A two-dimensional negative trion: a lower bound from the local energy, built term by term

Particles 1, 2 and 3 move in the xy plane with masses 1, 1 and 1.25 and charges −1, −1 and 1, and their centre of mass is at rest. The distances of 1 and 2 from 3 are a and b, and from each other u. Throughout, ∇² stands for Σ∇ᵢ²/mᵢ and ∇f·∇g for Σ∇ᵢf·∇ᵢg/mᵢ, summed over the moving particles. E is the ground-state energy. In units with ħ = 1, in which the Coulomb energy of unit charges at unit distance is 1,
  H = −∇²/2 + V, with V = −1/a − 1/b + 1/u.
A large variational calculation gives E ≈ −1.24266 (computed), and the continuum starts at −10/9. The task is to prove a lower bound without a basis set.

Use Hylleraas's coordinates s = a + b, t = a − b and u. Let p = ab, and let c = (a² + b² − u²)/(2ab) be the cosine of the angle at 3. So V = 1/u − s/p, and the configurations are |t| ≤ u ≤ s. The lowest state is unique and has no nodes, so it is a function of s, t and u that is even in t. With Δ = ∇²,
  |∇s|² = 18/5 + 8c/5, |∇t|² = 18/5 − 8c/5, |∇u|² = 2, ∇s·∇t = 0, ∇s·∇u = s(1 − c)/u, ∇t·∇u = t(1 + c)/u, Δs = 9s/(5p), Δt = −9t/(5p), Δu = 2/u.

The local energy of φ = exp(−S) is
  W = Hφ/φ = V + ΔS/2 − |∇S|²/2.
For any state ψ of this form, integration by parts gives ⟨ψ|H − W|ψ⟩ = ∫|∇ψ − ψ∇φ/φ|²/2 ≥ 0, so E ≥ inf W (Barta's inequality). Here S must be finite inside the region. It may have cusps, but no kink across a surface, which would add a delta function to W. W is concave in the coefficients of S, so optimizing them is a convex problem with one constraint for each configuration, and only a few constraints are active. Adding a multiple of f to S changes W at the rate Δf/2 − ∇S·∇f. It can raise the best bound by at most its coefficient times the sum of these rates, weighted by the active constraints' Lagrange multipliers. Limits are for ε → 0⁺. Where W diverges, the constraint is that its leading coefficient is not negative, and the rates are those of that coefficient. The rates use the printed coefficients. Multipliers and optimized values are only computed. The multipliers add up to 1, apart from those where W diverges, and negligible ones are left out. “Proved” means that W ≥ the bound, with its denominators cleared, was verified rigorously for all configurations by Bernstein subdivision. Proved bounds are rounded down, and the gaps and their percentages come from the bounds and E as printed.

Start with S = αs + βu, for which
  W = (β + 1)/u − 9α²/5 − β² − αβs(1 − c)/u + (9α − 10)s/(10p) − 4α²c/5.
With β = 0 and α = 1.12, E ≥ −3.27 is proved, which leaves a gap of 2.0 to the computed E.
At the optimum, the active constraints are:
  (1) s = 2/ε, t = 1/ε, u = 1/ε (both far away, in line on the same side of 3): W → −2.6α² − β², multiplier 1
  (2) s = 2 + ε, t = 2, u = 2 (particle 2 at 3, in line on the same side of 3): εW → 9α/5 − 2, multiplier 3.2

Each new term comes from a scan of simple ones, with constants sized from the variational wave function. Every candidate in turn is added, with all the coefficients roughly optimized, and one is picked by how much of the gap it closes, with a penalty for a long Δf. The other candidates shown are sampled afterwards, favouring those that gain, but leaving out any that beat it or nearly tie. Pairs of the candidates shown are tried too, though some may be skipped. A pair is kept only if it looks clearly better than those tried that include the term picked and have no tiny coefficient. The search also tries dropping a term that it added earlier, or changing any constant in it. These tries are reported only when they are adopted.

Round 1. About 90 candidates are tried for a term γf, including these:
  f = t²/s, Δf = 4(9 − 4c)/(5s) + 4t²(9 + 4c)/(5s³) − 27t²/(5sp).
  f = a²/(5 + a) + b²/(5 + b), Δf = 36/(5(5 + a)) − 9a/(5 + a)² + 18a²/(5(5 + a)³) + 36/(5(5 + b)) − 9b/(5 + b)² + 18b²/(5(5 + b)³).
  f = u²/s, Δf = 4(1 + c)/s + 4u²(9 + 4c)/(5s³) − 9u²/(5sp).
  f = st²/(s² + t²), Δf = 4s(5s⁶ − 42s⁴t² + 8s⁴u² − 23s²t⁴ − 32s²t²u² + 24t⁶ + 24t⁴u²)/(5(s² + t²)³(s² − t²)).
  f = t²/(3 + u²), Δf = 4(9 − 4c)/(5(3 + u²)) − 18t²/(5p(3 + u²)) − 8t²(2 + c)/(3 + u²)² + 16t²u²/(3 + u²)³.
  f = u²/(s + u), Δf = 8/(s + u) + 4s(c − 1)/(s + u)² − 10u/(s + u)² − 9su²/(5p(s + u)²) + 4su(1 − c)/(s + u)³ + 8u²(7 + 2c)/(5(s + u)³).
With all the coefficients optimized again:
  f | rates at (1), (2) | weighted sum | best γ | bound
  t²/s | 1.5, −5.4 | −16 | −0.093 | −2.38
  a²/(5 + a) + b²/(5 + b) | −5.8, 0 | −5.8 | −1.3 | −1.98
  u²/s | 1.5, −1.8 | −4.3 | no gain (meaning under about 1% of what is left to gain)
  st²/(s² + t²) | 0.70, −0.9 | −2.2 | −0.18 | −2.85
  t²/(3 + u²) | 0, −1.0 | −3.2 | no gain
  u²/(s + u) | 0.65, −0.45 | −0.79 | no gain
Keep a²/(5 + a) + b²/(5 + b), so that S = αs + βu + γ(a²/(5 + a) + b²/(5 + b)).
With γ = −1.3, β = 0.3 and α = 1.23, E ≥ −2 is proved, which leaves a gap of 0.76.
At the optimum, the active constraints are:
  (1) s = 1.89, t = 1.4, u = 1.46 (38° apart as seen from 3): multiplier 0.9
  (2) s = 1/ε + 0.54, t = 1/ε, u = 1/ε + 0.54 (particle 1 far away, in line on opposite sides of 3): multiplier 0.1
Constraint (2) lies on s = 1/ε + ℓ, t = 1/ε, u = 1/ε + ℓ for some ℓ, where
  W → (9α − 10)/(5ℓ) + 18γ/(5(5 + 0.5ℓ)) − 9γℓ/(4(5 + 0.5ℓ)²) + 9γℓ²/(20(5 + 0.5ℓ)³) − (α + β + γ/2 + γℓ/(2(5 + 0.5ℓ)) − γℓ²/(8(5 + 0.5ℓ)²))² − 13(γ/2 − γℓ/(2(5 + 0.5ℓ)) + γℓ²/(8(5 + 0.5ℓ)²))²/5.

Round 2. About 90 candidates are tried for a term δf, including these:
  f = t²/u, Δf = −2t²(1 + 2c)/u³ + 4(9 − 4c)/(5u) − 18t²/(5up).
  f = ln(30 + s²), Δf = 4(9 + 4c)/(5(30 + s²)) + 18s²/(5p(30 + s²)) − 8s²(9 + 4c)/(5(30 + s²)²).
  f = t²/(1 + u), Δf = 4(9 − 4c)/(5(1 + u)) − 18t²/(5p(1 + u)) − 2t²(3 + 2c)/(u(1 + u)²) + 4t²/(1 + u)³.
  f = t²/(1 + s), Δf = 4(9 − 4c)/(5(1 + s)) − 18t²/(5p(1 + s)) − 9st²/(5p(1 + s)²) + 4t²(9 + 4c)/(5(1 + s)³).
  f = st²/(5 + s² + t²), Δf = 4s(9 − 4c)/(5(5 + s² + t²)) − 9st²/(5p(5 + s² + t²)) + 32st²(c − 9)/(5(5 + s² + t²)²) − 18s³t²/(5p(5 + s² + t²)²) + 18st⁴/(5p(5 + s² + t²)²) + 16s³t²(9 + 4c)/(5(5 + s² + t²)³) + 16st⁴(9 − 4c)/(5(5 + s² + t²)³).
With all the coefficients optimized again:
  f | rates at (1), (2) | weighted sum | best δ | bound
  t²/u | −5.6, 1.0 | −4.9 | −0.10 | −1.63
  ln(30 + s²) | 0.094, 0 | 0.085 | 0.62 | −1.96
  t²/(1 + u) | −3.2, 1.0 | −2.8 | −0.13 | −1.77
  t²/(1 + s) | −1.8, −2.3 | −1.9 | −0.13 | −1.86
  st²/(5 + s² + t²) | −1.5, −0.15 | −1.4 | −0.29 | −1.73
Keep t²/u, so that S = αs + βu + γ(a²/(5 + a) + b²/(5 + b)) + δt²/u.
With δ = −0.1, γ = −0.4, β = 0.09 and α = 0.96, E ≥ −1.64 is proved, which leaves a gap of 0.40.
At the optimum, the active constraints are:
  (1) s = 2.28, t = 1.56, u = 1.83 (70° apart as seen from 3): multiplier 0.991
  (2) s = 0.05, t = 0, u = 0.05 (in line on opposite sides of 3): multiplier 0.009
Constraint (2) lies on s = u, t = 0, where
  W = (18α + 5β + 26δ − 15)/(5u) + 36γ/(5(5 + 0.5u)) − 9γu/(2(5 + 0.5u)²) + 9γu²/(10(5 + 0.5u)³) − (α + β + γu/(5 + 0.5u) − 0.25γu²/(5 + 0.5u)²)².

Round 3. About 90 candidates are tried for a term ηf, including these:
  f = t², Δf = 4(9 − 4c)/5 − 18t²/(5p). It makes ε²W → −4η² at s = 2/ε, t = 1/ε, u = 1/ε, so η = 0.
  f = ln(1 + a²) + ln(1 + b²), Δf = 36/(5(1 + a²)) − 36a²/(5(1 + a²)²) + 36/(5(1 + b²)) − 36b²/(5(1 + b²)²).
  f = ln(2 + s − u), Δf = −2/(u(2 + s − u)) + 9s/(5p(2 + s − u)) − 4(7 + 2c)/(5(2 + s − u)²) + 2s(1 − c)/(u(2 + s − u)²).
  f = u³/s², Δf = 6u(1 + 2c)/s² + 12u³(9 + 4c)/(5s⁴) − 18u³/(5s²p).
  f = u²/(s + u).
  f = st²/(5 + s² + t²).
  f = u²/(3 + s)³, Δf = 8/(3 + s)³ + 12s(c − 1)/(3 + s)⁴ − 27su²/(5p(3 + s)⁴) + 24u²(9 + 4c)/(5(3 + s)⁵).
With all the coefficients optimized again:
  f | rates at (1), (2) | weighted sum | best η | bound
  ln(1 + a²) + ln(1 + b²) | 0.41, 7.1 | 0.47 | 0.073 | −1.61
  ln(2 + s − u) | −0.55, 26 | −0.31 | −0.41 | −1.55
  u³/s² | 3.8, −86 | 3.0 | 0.035 | −1.56
  u²/(s + u) | 0.24, −4.0 | 0.20 | 0.80 | −1.51
  st²/(5 + s² + t²) | −0.79, 0.052 | −0.78 | −0.13 | −1.57
  u²/(3 + s)³ | 0.026, 0.12 | 0.027 | 3.5 | −1.57
Keep u²/(s + u), so that S = αs + βu + γ(a²/(5 + a) + b²/(5 + b)) + δt²/u + ηu²/(s + u).
With η = 0.8, δ = −0.08, γ = −0.7, β = −0.55 and α = 1.2, E ≥ −1.52 is proved, which leaves a gap of 0.28.
At the optimum, the active constraints are:
  (1) s = 2.97, t = 1.8, u = 1.94 (36° apart as seen from 3): multiplier 0.63
  (2) s = 1.15, t = 0.76, u = 1.15 (in line on opposite sides of 3): multiplier 0.37

Round 4. About 90 candidates are tried for a term ζf, including these:
  f = u²/(2 + u), Δf = 8/(2 + u) − 10u/(2 + u)² + 4u²/(2 + u)³.
  f = u³/s².
  f = u²/(1 + s)³, Δf = 8/(1 + s)³ + 12s(c − 1)/(1 + s)⁴ − 27su²/(5p(1 + s)⁴) + 24u²(9 + 4c)/(5(1 + s)⁵).
  f = u³/(3 + s)³, Δf = 18u/(3 + s)³ + 18su(c − 1)/(3 + s)⁴ − 27su³/(5p(3 + s)⁴) + 24u³(9 + 4c)/(5(3 + s)⁵).
  f = t²/(3 + u²).
With all the coefficients optimized again:
  f | rates at (1), (2) | weighted sum | best ζ | bound
  u²/(2 + u) | 0.64, −0.37 | 0.27 | 0.17 | −1.472
  u³/s² | 4.49, −10.4 | −1.0 | −0.018 | −1.495
  u²/(1 + s)³ | 0.27, −1.0 | −0.20 | −0.15 | −1.482
  u³/(3 + s)³ | 0.15, −0.083 | 0.064 | 0.32 | −1.494
  t²/(3 + u²) | −0.50, 0.33 | −0.19 | −0.058 | −1.501
Keep u²/(2 + u), so that S = αs + βu + γ(a²/(5 + a) + b²/(5 + b)) + δt²/u + ηu²/(s + u) + ζu²/(2 + u).
With ζ = 0.17, η = 0.8, δ = −0.09, γ = −0.6, β = −0.66 and α = 1.18, E ≥ −1.48 is proved, which leaves a gap of 0.24.
At the optimum, the active constraints are:
  (1) s = 2.95, t = 1.76, u = 1.92 (38° apart as seen from 3): multiplier 0.63
  (2) s = 1.56, t = 1.16, u = 1.56 (in line on opposite sides of 3): multiplier 0.21
  (3) s = 39.32, t = 38.8, u = 39.32 (in line on opposite sides of 3): multiplier 0.16
  (4) s = ε, t = 0, u = ε (both at 3, in line on opposite sides of 3): εW → 3.6α + β + 5.2δ − 0.15η − 3, multiplier 0.095

Round 5. About 80 candidates are tried for a term κf, including these:
  f = t²/(3 + u²).
  f = u²/(3 + s)³.
  f = t²/(5 + t²), Δf = 4(9 − 4c)/(5(5 + t²)) − 18t²/(5p(5 + t²)) + 4t²(4c − 9)/(5 + t²)² + 18t⁴/(5p(5 + t²)²) + 16t⁴(9 − 4c)/(5(5 + t²)³).
  f = t²u/(3 + s)², Δf = 2t²(3 + 2c)/(u(3 + s)²) + 4u(9 − 4c)/(5(3 + s)²) − 18t²u/(5p(3 + s)²) + 4st²(c − 1)/(u(3 + s)³) − 18st²u/(5p(3 + s)³) + 12t²u(9 + 4c)/(5(3 + s)⁴).
  f = ln(5 + s²), Δf = 4(9 + 4c)/(5(5 + s²)) + 18s²/(5p(5 + s²)) − 8s²(9 + 4c)/(5(5 + s²)²).
  f = s²/(1 + s), Δf = 4(31s² − 5t² − 8u² + 27s³ + 9s⁴)/(5(1 + s)³(s² − t²)).
With all the coefficients optimized again:
  f | rates at (1), (2), (3), (4) | weighted sum | best κ | bound
  t²/(3 + u²) | −0.45, 0.070, 0.034, 0 | −0.26 | −0.062 | −1.463
  u²/(3 + s)³ | 0.051, −0.10, −0.0043, 0 | 0.010 | no gain
  t²/(5 + t²) | −0.25, −0.67, −0.00023, 0 | −0.30 | −0.10 | −1.462
  t²u/(3 + s)² | 0.41, −0.33, −6.0, 0 | −0.77 | −0.029 | −1.468
  ln(5 + s²) | −1.0, 1.5, 0.089, 0 | −0.30 | −0.20 | −1.430
  s²/(1 + s) | −2.0, 2.9, 1.8, 0 | −0.36 | −0.26 | −1.443
Keep ln(5 + s²), so that S = αs + βu + γ(a²/(5 + a) + b²/(5 + b)) + δt²/u + ηu²/(s + u) + ζu²/(2 + u) + κ ln(5 + s²).
With κ = −0.2, ζ = 0.36, η = 0.7, δ = −0.1, γ = −0.6, β = −0.79 and α = 1.23, E ≥ −1.44 is proved, which leaves a gap of 0.20.
At the optimum, the active constraints are:
  (1) s = 2.53, t = 1.62, u = 1.91 (63° apart as seen from 3): multiplier 0.58
  (2) s = 2.15, t = 1.72, u = 2.15 (in line on opposite sides of 3): multiplier 0.26
  (3) s = 1/ε + 1, t = 1/ε, u = 1/ε (particle 1 far away, in line on the same side of 3): multiplier 0.11
  (4) s = 1/ε + 1, t = 1/ε, u = 1/ε + 1 (particle 1 far away, in line on opposite sides of 3): multiplier 0.03
  (5) s = 2.95, t = 0, u = 0.15 (6° apart as seen from 3): multiplier 0.02
  (6) s = ε, t = 0, u = ε (both at 3, in line on opposite sides of 3): εW → 3.6α + β + 5.2δ − 0.15η − 3, multiplier 0.043
Constraint (3) lies on s = 1/ε + ℓ, t = 1/ε, u = 1/ε for some ℓ, where
  W → (36α − 72δ − 9η − 40)/(20ℓ) + 18γ/(5(5 + 0.5ℓ)) − 9γℓ/(4(5 + 0.5ℓ)²) + 9γℓ²/(20(5 + 0.5ℓ)³) − (β + γ/2 + δ + ζ + 3η/4 − γℓ/(2(5 + 0.5ℓ)) + γℓ²/(8(5 + 0.5ℓ)²))² − 13(α + γ/2 − η/4 + γℓ/(2(5 + 0.5ℓ)) − γℓ²/(8(5 + 0.5ℓ)²))²/5.

Round 6. About 50 candidates are tried for a term νf, including these:
  f = t²/(2 + s + u), Δf = 4(9 − 4c)/(5(2 + s + u)) − 18t²/(5p(2 + s + u)) − 2t²(3 + 2c)/(u(2 + s + u)²) − 9st²/(5p(2 + s + u)²) + 4st²(1 − c)/(u(2 + s + u)³) + 8t²(7 + 2c)/(5(2 + s + u)³).
  f = ln(0.5 + a) + ln(0.5 + b), Δf = 9/(5a(0.5 + a)) − 9/(5(0.5 + a)²) + 9/(5b(0.5 + b)) − 9/(5(0.5 + b)²).
  f = ln(5 + t²), Δf = 4(9 − 4c)/(5(5 + t²)) − 18t²/(5p(5 + t²)) + 8t²(4c − 9)/(5(5 + t²)²).
  f = t²/(3 + s), Δf = 4(9 − 4c)/(5(3 + s)) − 18t²/(5p(3 + s)) − 9st²/(5p(3 + s)²) + 4t²(9 + 4c)/(5(3 + s)³).
  f = u², Δf = 8. It makes ε²W → −4ν² at s = 1/ε, t = 0, u = 1/ε, so ν = 0.
  f = su, Δf = 2s(2 − c)/u + 9su/(5p). It makes ε²W → −ν² at s = 1/ε + 2, t = 0, u = 2, so ν = 0.
  f = ln(10 + s²), Δf = 4(9 + 4c)/(5(10 + s²)) + 18s²/(5p(10 + s²)) − 8s²(9 + 4c)/(5(10 + s²)²).
With all the coefficients optimized again:
  f | rates at (1), (2), (3), (4), (5), (6) | weighted sum | best ν | bound
  t²/(2 + s + u) | 0.084, −0.44, −0.96, 0.98, 0.39, 0 | −0.13 | −0.050 | −1.426
  ln(0.5 + a) + ln(0.5 + b) | −1.7, 1.8, −1.2, −1.2, −2.2, 7.2 | −0.42 | −0.052 | −1.419
  ln(5 + t²) | −0.22, −0.81, 0, 0, 0.40, 0 | −0.33 | −0.071 | −1.416
  t²/(3 + s) | 0.22, −0.78, −0.73, 1.1, 0.34, 0 | −0.12 | no gain
  ln(10 + s²) | −0.29, 0.90, 0, 0, −1.0, 0 | 0.046 | 0.10 | −1.426
Keep ln(5 + t²), so that S = αs + βu + γ(a²/(5 + a) + b²/(5 + b)) + δt²/u + ηu²/(s + u) + ζu²/(2 + u) + κ ln(5 + s²) + ν ln(5 + t²).
With ν = −0.07, κ = −0.2, ζ = 0.4, η = 0.7, δ = −0.088, γ = −0.63, β = −0.823 and α = 1.22, E ≥ −1.422 is proved, which leaves a gap of 0.18.
At the optimum, the active constraints are:
  (1) s = 2.19, t = 1.15, u = 1.4 (51° apart as seen from 3): multiplier 0.397
  (2) s = 1/ε + 0.8, t = 1/ε, u = 1/ε (particle 1 far away, in line on the same side of 3): multiplier 0.22
  (3) s = 1.43, t = 0.99, u = 1.43 (in line on opposite sides of 3): multiplier 0.19
  (4) s = 40.13, t = 39.4, u = 40.13 (in line on opposite sides of 3): multiplier 0.19
  (5) s = 3, t = 0, u = 0.07 (3° apart as seen from 3): multiplier 0.003
  (6) s = ε, t = 0, u = ε (both at 3, in line on opposite sides of 3): εW → 3.6α + β + 5.2δ − 0.15η − 3, multiplier 0.036

Round 7. Try other constants in the term a²/(5 + a) + b²/(5 + b), written as a²/(k + a) + b²/(k + b):
  k = 1: −1.784
  k = 2: −1.592
  k = 10: −1.365
  k = 30: −1.435
Keep k = 10, so that S = αs + βu + γ(a²/(10 + a) + b²/(10 + b)) + δt²/u + ηu²/(s + u) + ζu²/(2 + u) + κ ln(5 + s²) + ν ln(5 + t²).
With ν = −0.27, κ = −0.34, ζ = 0.5, η = 0.57, δ = −0.06, γ = −0.66, β = −0.79 and α = 1.17, E ≥ −1.368 is proved, which leaves a gap of 0.13.
At the optimum, the active constraints are:
  (1) s = 1.37, t = 0.83, u = 1.11 (85° apart as seen from 3): multiplier 0.4295
  (2) s = 92.75, t = 92.1, u = 92.75 (in line on opposite sides of 3): multiplier 0.27
  (3) s = 4.9, t = 1.9, u = 1.9 (in line on the same side of 3): multiplier 0.23
  (4) s = 9.5, t = 8.8, u = 8.8 (in line on the same side of 3): multiplier 0.07
  (5) s = 1/ε + 0.7, t = 1/ε, u = 1/ε (particle 1 far away, in line on the same side of 3): multiplier 0.0005
  (6) s = ε, t = 0, u = ε (both at 3, in line on opposite sides of 3): εW → 3.6α + β + 5.2δ − 0.15η − 3, multiplier 0.017

Round 8. About 10 candidates are tried for a term τf, including these:
  f = t²/(2 + u), Δf = 4(9 − 4c)/(5(2 + u)) − 18t²/(5p(2 + u)) − 2t²(3 + 2c)/(u(2 + u)²) + 4t²/(2 + u)³.
  f = ln(2 + u), Δf = 2/(u(2 + u)) − 2/(2 + u)².
  f = ln(2 + s − u).
  f = u². It makes ε²W → −4τ² at s = 1/ε, t = 0, u = 1/ε, so τ = 0.
  f = su. It makes ε²W → −τ² at s = 1/ε + 2, t = 0, u = 2, so τ = 0.
  f = t²/(2 + u)², Δf = 4(9 − 4c)/(5(2 + u)²) − 18t²/(5p(2 + u)²) − 4t²(3 + 2c)/(u(2 + u)³) + 12t²/(2 + u)⁴.
With all the coefficients optimized again:
  f | rates at (1), (2), (3), (4), (5), (6) | weighted sum | best τ | bound
  t²/(2 + u) | 0.0830, 0.704, 0.262, −3.66, −4.68, 0 | 0.027 | no gain
  ln(2 + u) | −0.020, −0.018, 0.27, 0.044, 0, 0.5 | 0.060 | 0.80 | −1.337
  ln(2 + s − u) | 0.0245, 1.38, −1.05, −1.08, −1.01, 1.3 | 0.088 | 0.043 | −1.363
  t²/(2 + u)² | 0.0054, 0.025, −0.078, −0.38, 0, 0 | −0.035 | −0.15 | −1.362
Keep ln(2 + u), so that S = αs + βu + γ(a²/(10 + a) + b²/(10 + b)) + δt²/u + ηu²/(s + u) + ζu²/(2 + u) + κ ln(5 + s²) + ν ln(5 + t²) + τ ln(2 + u).
With τ = 0.8, ν = −0.28, κ = −0.31, ζ = 0.9, η = 0.61, δ = −0.052, γ = −0.76, β = −1.295 and α = 1.185, E ≥ −1.339 is proved, which leaves a gap of 0.096.

In all, S = 1.185s − 1.295u − 0.76(a²/(10 + a) + b²/(10 + b)) − 0.052t²/u + 0.61u²/(s + u) + 0.9u²/(2 + u) − 0.31 ln(5 + s²) − 0.28 ln(5 + t²) + 0.8 ln(2 + u)
gives E ≥ −1.339. The gap is 4.8% of the first one, and 73% of the binding energy. Optimized, all the terms give −1.337, and leaving out one that was added earlier would give:
  without a²/(10 + a) + b²/(10 + b): −1.99
  without t²/u: −1.430
  without u²/(s + u): −1.45
  without u²/(2 + u): −1.412
  without ln(5 + s²): −1.48
  without ln(5 + t²): −1.420